Hydrogen in a hard sphere with a field gradient

In atomic units and without spin, H = ½p² − 1/r − 0.004(2z² − x² − y²) in the continuum ball r < 6, with ψ = 0 at its wall. Enclose E, the lowest level with L_z = 0 and odd parity in z. Levels are counted within that sector.

Bounds are rounded outwards (lower ones and floors down, upper ones up). Gaps come from the printed numbers.

Split off U = −0.004(2z² − x² − y²), which is at least −0.288 in the ball. The rest separates, and local energies bound its first levels:
level | orbital | at least | with U = −0.288
1 | 2p | −0.0556 | −0.3436
2 | 4f | 0.4215 | 0.1335
3 | 3p | 0.4215 | 0.1335
4 | 6h | 0.9829 | 0.6949

Try f = r(6 − r)Y(1, 0), where Y(ℓ, m) are normalized spherical harmonics with Condon–Shortley signs.
  (2z² − x² − y²)Y(1, 0) = r²[(4/5)Y(1, 0) + (6√21/35)Y(3, 0)], and ⟨r²⟩ = 15.
With ⟨½p²⟩ = 7/24 and ⟨1/r⟩ = 7/24, E ≤ 7/24 − 7/24 − 0.048 ≤ −0.0480, and the variance is 0.03843. Temple's bound E ≥ ⟨H⟩ − variance/(ρ − ⟨H⟩) needs a floor ρ under level 2 but above ⟨H⟩, and 0.1335 is one.

To raise it, replace U by sU − 0.288(1 − s), so that every level rises with s. A floor ρ for one level then stays valid at larger s. There, each negative root of (H − ρ)v = μ(H − ρ)²v in a basis gives a floor ρ + 1/μ for one of the levels below (Lehmann). With 56 polynomials, and each s chosen beforehand from their Ritz values:
s | floor used | new floors, from level 1 | seconds, given the matrices
1 | 0.6949 for level 4 | −0.0936, 0.3452, 0.4182 | 0.002
With ρ = 0.3452 as the floor for level 2, the single function f gives about −0.04800 − 0.03843/0.3932, so E ≥ −0.146. Four orthogonal functions, each normalized, do better:
function | row of H | row of H² | coefficient
r(6 − r)Y(1, 0) | −0.04800, 0.14982, −0.05210, 0 | 0.040739, 0.140650, −0.030048, −0.027658 | 30
r(6 − r)(r − 15/4)Y(1, 0) | 0.14982, 0.48778, −0.04036, −0.03877 | 0.140650, 0.707542, −0.068521, −0.119214 | −5
r³(6 − r)Y(3, 0) | −0.05210, −0.04036, 0.49041, 0.34822 | −0.030048, −0.068521, 0.553718, 1.471832 | 4
r³(6 − r)(r − 9/2)Y(3, 0) | 0, −0.03877, 0.34822, 1.55651 | −0.027658, −0.119214, 1.471832, 5.663160 | −1
That mixture has ⟨H⟩ ≈ −80.61149/942 ≈ −0.08557, ⟨H²⟩ ≈ 10.903302/942 ≈ 0.011575 and variance 0.00425, so −0.0955 ≤ E ≤ −0.0855.

Lehmann's lower bound is Temple's for the best mixture. Here it and Ritz's upper bound use polynomials in r, x, y and z that vanish at the wall, and Δ ≈ 0.439 is the distance to level 2.
degree | functions | Lehmann from 0.1335 | Lehmann from 0.3452 | Ritz | gap/Δ | seconds, given the matrices
2 | 1 | −0.26 | −0.146 | −0.047 | 0.23 | 0.002
3 | 2 | −0.109 | −0.0966 | −0.0870 | 0.022 | 0.003
4 | 4 | −0.0989 | −0.0947 | −0.0925 | 0.0050 | 0.003
5 | 6 | −0.09387 | −0.093619 | −0.093565 | 1.2e-4 | 0.003
6 | 9 | −0.093649 | −0.0935997 | −0.0935922 | 1.7e-5 | 0.003
8 | 16 | −0.09359789 | −0.093597604 | −0.093597555 | 1.1e-7 | 0.003

The best function has ⟨2z² − x² − y²⟩ ≈ 10.7 (f has 12.0), and its largest weights are 0.9927 on Y(1, 0), 0.0072 on Y(3, 0) and 2.1e-5 on Y(5, 0) (uncertified).

Scaling the applied field:
factor | steps in s | level 2's floor before | after | lower | upper
0.1 | 0 | 0.3927 | 0.3927 | −0.058968 | −0.058967
0.3 | 1 | 0.3351 | 0.3987 | −0.066039 | −0.066038
0.7 | 1 | 0.2199 | 0.3682 | −0.081226 | −0.081225
1 | 1 | 0.1335 | 0.3452 | −0.093598 | −0.093597
1.3 | 1 | 0.0471 | 0.3221 | −0.106880 | −0.106878